Freezing one spin at a time: a lower bound for a 15-site piece of the square lattice in the Hubbard model

The sites, with one orbital each, lie on a square grid:

 1   2
 3   4   5
 6   7   8   9  10
        11  12  13
        14  15

The 20 nearest-neighbour bonds are 1–2, 3–4–5, 6–7–8–9–10, 11–12–13, 14–15, 1–3, 2–4, 3–6, 4–7, 5–8, 8–11, 9–12, 10–13, 11–14 and 12–15. The Hamiltonian is H = −t Σ hᵢⱼ + U Σ nᵢ↑nᵢ↓, where hᵢⱼ = Σσ (c†ᵢσ cⱼσ + h.c.) hops along a bond. Here t = 1 and U = 4, so energies are in units of t.

We bound E₀, the lowest energy of this finite lattice model with 14 electrons, from below using only 15×15 matrices.

Bounds are rounded outwards (lower ones down, upper ones up), unless marked “about”. Gaps and percentages come from the printed numbers.

The one-electron levels are ±2.909, ±2.494, ±1.490, ±1.414, ±0.928, ±0.488 and 0 (three times), so 14 free electrons leave an open shell, with two in the three orbitals at 0. Minimizing the one-body part and the interaction separately gives about −19.45. From above, the best determinant found, which breaks spin symmetry with |n↑ − n↓| up to 0.80, gives −9.379 and a matrix-product state of bond dimension 200 gives E₀ ≤ −10.800, a correlation energy of 1.421.

Every multiplet has a state with seven electrons of each spin. Write H = H↑ + H↓, where H↑ has the up spins' one-body terms and half of the interaction. The down electrons don't move in H↑ (a Falicov–Kimball model), so its minimum is found by freezing them on seven sites, raising those by 2, and filling the lowest seven levels. H↓ has the same minimum. There are 6,435 patterns, in 3,555 symmetry classes, and all were bounded in interval arithmetic in 0.2 s. These are the lowest eight and the highest two. A bond is cut if just one of its ends holds a frozen electron.

frozen on | equivalent patterns | bonds cut | moving electrons there | energy ≥
{2, 5, 7, 9, 11, 13, 15} | 1 | 17 | 1.06 | −6.3373
{2, 3, 5, 9, 11, 13, 15} | 1 | 17 | 1.07 | −6.3260
{2, 3, 5, 7, 9, 13, 15} | 2 | 17 | 1.07 | −6.3124
{3, 5, 7, 9, 11, 13, 15} | 1 | 18 | 1.09 | −6.3049
{2, 3, 5, 7, 9, 11, 13} | 2 | 18 | 1.09 | −6.2852
{5, 6, 7, 9, 11, 13, 15} | 1 | 15 | 1.01 | −6.2760
{2, 3, 7, 9, 11, 13, 15} | 1 | 18 | 1.11 | −6.2671
{2, 3, 5, 7, 10, 12, 14} | 1 | 18 | 1.14 | −6.2413
{4, 6, 7, 8, 9, 11, 12} | 1 | 9 | 1.56 | −4.8721
{3, 6, 7, 8, 9, 11, 12} | 1 | 8 | 1.68 | −4.8392

With {2, 5, 7, 9, 11, 13, 15} frozen, the filled levels are −2.285, −1.875, −0.920, −0.732, −0.404, −0.121 and 0, and the next is 1.042. Before rounding, the filled levels add up to the table's first energy, so E₀ ≥ 2×(−6.3373) = −12.6746. That closes 78% of the distance from −19.45 to the upper bound and leaves 132% of the correlation energy.

Nothing yet makes the frozen and the moving electrons share one density, as the two spins do at Sᶻ = 0 in any multiplet. Adding Σ wᵢ(nᵢ↑ − nᵢ↓) to H↑ and subtracting it from H↓ leaves H unchanged, and keeps the halves mirror images. A moving electron now pays wᵢ and a frozen one −wᵢ. The table gives mean densities per spin and site for the pattern above, each rounded on its own, and tuned values of w, with w₁ = 0.

equivalent sites | frozen | moving | trial state | w
1 | 0 | 0.76 | 0.46 | 0
2 | 1 | 0.14 | 0.46 | −0.02
3 | 0 | 0.43 | 0.41 | 0
4 | 0 | 0.78 | 0.47 | 0.04
5 | 1 | 0.14 | 0.48 | −0.05
6 | 0 | 0.72 | 0.45 | 0.02
7 | 1 | 0.16 | 0.40 | 0.01
8 | 0 | 0.76 | 0.45 | 0.07
9, 11 | 1 | 0.17 | 0.48 | −0.03
10, 14 | 0 | 0.84 | 0.49 | −0.04
12 | 0 | 0.80 | 0.49 | 0
13, 15 | 1 | 0.15 | 0.49 | −0.04

lowest patterns now | bonds cut | filled levels' sum ≥ | Σw over the pattern | energy ≥
{1, 3, 7, 8, 10, 12, 14} | 16 | −6.1469 | 0 | −6.1469
{1, 3, 4, 7, 10, 12, 14} | 14 | −6.1764 | −0.03 | −6.1464
{1, 4, 5, 6, 10, 12, 14} | 16 | −6.2157 | −0.07 | −6.1457
{2, 3, 5, 7, 9, 13, 15} | 17 | −6.3157 | −0.17 | −6.1457
{2, 3, 5, 7, 10, 12, 14} | 18 | −6.2852 | −0.14 | −6.1452
{2, 3, 4, 6, 8, 10, 12} | 15 | −6.0731 | 0.07 | −6.1431

So E₀ ≥ 2×(−6.1469) = −12.2938, and the gap shrinks by 20%, to 105% of the correlation energy. For other U and electron numbers N the same steps give:

U | N | a lowest pattern at w = 0 | bonds cut | E₀ ≥ | with tuned w | E₀ ≤ (determinant)
−4 | 14 | {1, 4, 6, 8, 10, 12, 14} | 20 | −39.533 | −39.154 | −36.498
0.5 | 14 | {2, 3, 5, 7, 10, 12, 14} | 18 | −18.251 | −18.137 | −17.873
2 | 14 | {2, 5, 7, 9, 11, 13, 15} | 17 | −15.298 | −15.026 | −13.395
8 | 14 | {5, 6, 7, 9, 11, 13, 15} | 15 | −9.719 | −9.277 | −5.895
16 | 14 | {5, 6, 7, 9, 11, 13, 15} | 15 | −7.310 | −6.949 | −4.000
4 | 8 | {1, 2, 5, 6} | 6 | −15.039 | −14.399 | −12.437
4 | 10 | {1, 5, 10, 13, 15} | 8 | −15.122 | −14.701 | −12.136
4 | 12 | {2, 5, 10, 13, 14, 15} | 8 | −14.191 | −13.677 | −10.905
4 | 16 | {1, 3, 4, 6, 8, 10, 12, 14} | 17 | −8.675 | −8.294 | −5.379
4 | 18 | {1, 3, 4, 6, 7, 8, 9, 11, 12} | 8 | −2.191 | −1.677 | 1.095
4 | 20 | {2, 3, 4, 6, 7, 8, 9, 10, 11, 12} | 8 | 4.878 | 5.299 | 7.864